Testing seven moments of three qubits

X, Y, Z are Pauli matrices. Does any state have these means?
  (a) ⟨X₁X₃⟩ = 0.9, ⟨X₁Z₂⟩ = 0.1, ⟨X₁Z₃⟩ = 0, ⟨Z₁Z₂⟩ = −0.2, ⟨Z₁Z₃⟩ = 0.7, ⟨Z₂X₃⟩ = 0, ⟨Z₂Z₃⟩ = −0.5
  (b) ⟨X₁X₃⟩ = 0.4, ⟨X₁Z₂⟩ = 0.5, ⟨X₁Z₃⟩ = −0.3, ⟨Z₁Z₂⟩ = −0.5, ⟨Z₁Z₃⟩ = −0.4, ⟨Z₂X₃⟩ = 0.1, ⟨Z₂Z₃⟩ = 0.1
  (c) ⟨X₁X₃⟩ = 0.4, ⟨X₁Z₂⟩ = −0.7, ⟨X₁Z₃⟩ = 0.2, ⟨Z₁Z₂⟩ = −0.1, ⟨Z₁Z₃⟩ = 0, ⟨Z₂X₃⟩ = 0.1, ⟨Z₂Z₃⟩ = 0.4
  (d) ⟨X₁X₃⟩ = 0.4, ⟨X₁Z₂⟩ = −0.1, ⟨X₁Z₃⟩ = −0.2, ⟨Z₁Z₂⟩ = −0.2, ⟨Z₁Z₃⟩ = 0.8, ⟨Z₂X₃⟩ = −0.4, ⟨Z₂Z₃⟩ = −0.7

(a) For A = x₁ + x₂·X₁Z₂ + x₃·Z₁Z₂ + x₄·X₁X₃ + x₅·Z₂Z₃ with real x, every state has ⟨A†A⟩ = xᵀMx ≥ 0. Here Mᵢⱼ is the real part of ⟨Oᵢ†Oⱼ⟩, for the operators O in A:
  M₁₁ = 1; M₁₂ = ⟨X₁Z₂⟩; M₁₃ = ⟨Z₁Z₂⟩; M₁₄ = ⟨X₁X₃⟩; M₁₅ = ⟨Z₂Z₃⟩
  M₂₂ = 1; M₂₃ = 0; M₂₄ = ⟨Z₂X₃⟩; M₂₅ = ⟨X₁Z₃⟩
  M₃₃ = 1; M₃₄ = 0; M₃₅ = ⟨Z₁Z₃⟩
  M₄₄ = 1; M₄₅ = 0
  M₅₅ = 1
With the given numbers, M = [[1, 0.1, −0.2, 0.9, −0.5], [0.1, 1, 0, 0, 0], [−0.2, 0, 1, 0, 0.7], [0.9, 0, 0, 1, 0], [−0.5, 0, 0.7, 0, 1]]. No principal 2 × 2 minor is negative. Completing squares,
  10xᵀMx = (1/10)(x₁ + 10x₂)² + (1/10)(9x₁ + 10x₄)² + (1/45)(9x₁ − 10x₃ − 25x₅)² + (1/630)(70x₃ + 13x₅)² − (291/70)x₅².

The squared forms are independent, so a negative coefficient makes xᵀMx negative for some x, and no state has these means. For example, A = 2 − 2X₁X₃ + Z₂Z₃ demands 9 − 8⟨X₁X₃⟩ + 4⟨Z₂Z₃⟩ ≥ 0, but 9 − 8·0.9 + 4·(−0.5) = −0.2.

(b) With the given numbers, M = [[1, 0.5, −0.5, 0.4, 0.1], [0.5, 1, 0, 0.1, −0.3], [−0.5, 0, 1, 0, −0.4], [0.4, 0.1, 0, 1, 0], [0.1, −0.3, −0.4, 0, 1]]. Completing squares,
  10xᵀMx = (1/10)(−5x₁ + 10x₃ − 4x₅)² + (1/10)(4x₁ + x₂ + 10x₄)² + (1/210)(−5x₁ − 15x₂ + 42x₅)² + (3/14420)(99x₁ + 206x₂)² + (4625/1236)x₁².

No square has a negative coefficient, which proves nothing by itself. But the means are those of |↑↑↑⟩ + 2|↑↑↓⟩ − |↑↓↑⟩ − 3|↑↓↓⟩ + |↓↑↑⟩ + 2|↓↑↓⟩ (with Z = 1 on ↑), of squared norm 20.

(c) With the given numbers, M = [[1, −0.7, −0.1, 0.4, 0.4], [−0.7, 1, 0, 0.1, 0.2], [−0.1, 0, 1, 0, 0], [0.4, 0.1, 0, 1, 0], [0.4, 0.2, 0, 0, 1]]. Completing squares,
  10xᵀMx = (1/10)(−x₁ + 10x₃)² + (2/5)(2x₁ + x₂ + 5x₅)² + (1/10)(4x₁ + x₂ + 10x₄)² + (1/670)(67x₁ − 82x₂)² − (359/670)x₂².

No state has these means: A = 4 + 3X₁Z₂ − 2X₁X₃ − 2Z₂Z₃ demands 33 + 24⟨X₁Z₂⟩ − 16⟨X₁X₃⟩ − 16⟨Z₂Z₃⟩ − 12⟨Z₂X₃⟩ − 12⟨X₁Z₃⟩ ≥ 0, but 33 + 24·(−0.7) − 16·0.4 − 16·0.4 − 12·0.1 − 12·0.2 = −0.2.

(d) With the given numbers, M = [[1, −0.1, −0.2, 0.4, −0.7], [−0.1, 1, 0, −0.4, −0.2], [−0.2, 0, 1, 0, 0.8], [0.4, −0.4, 0, 1, 0], [−0.7, −0.2, 0.8, 0, 1]]. Completing squares,
  10xᵀMx = (2/5)(−x₁ + 5x₃ + 4x₅)² + (2/5)(2x₁ − 2x₂ + 5x₄)² + (1/90)(−27x₁ − 10x₂ + 18x₅)² + (2/1845)(−27x₁ + 82x₂)² − (73/82)x₁².

No state has these means: A = 3 + X₁Z₂ − 3Z₁Z₂ − X₁X₃ + 4Z₂Z₃ demands 36 + 6⟨X₁Z₂⟩ − 18⟨Z₁Z₂⟩ − 6⟨X₁X₃⟩ + 24⟨Z₂Z₃⟩ − 2⟨Z₂X₃⟩ + 8⟨X₁Z₃⟩ − 24⟨Z₁Z₃⟩ ≥ 0, but 36 + 6·(−0.1) − 18·(−0.2) − 6·0.4 + 24·(−0.7) − 2·(−0.4) + 8·(−0.2) − 24·0.8 = −0.2.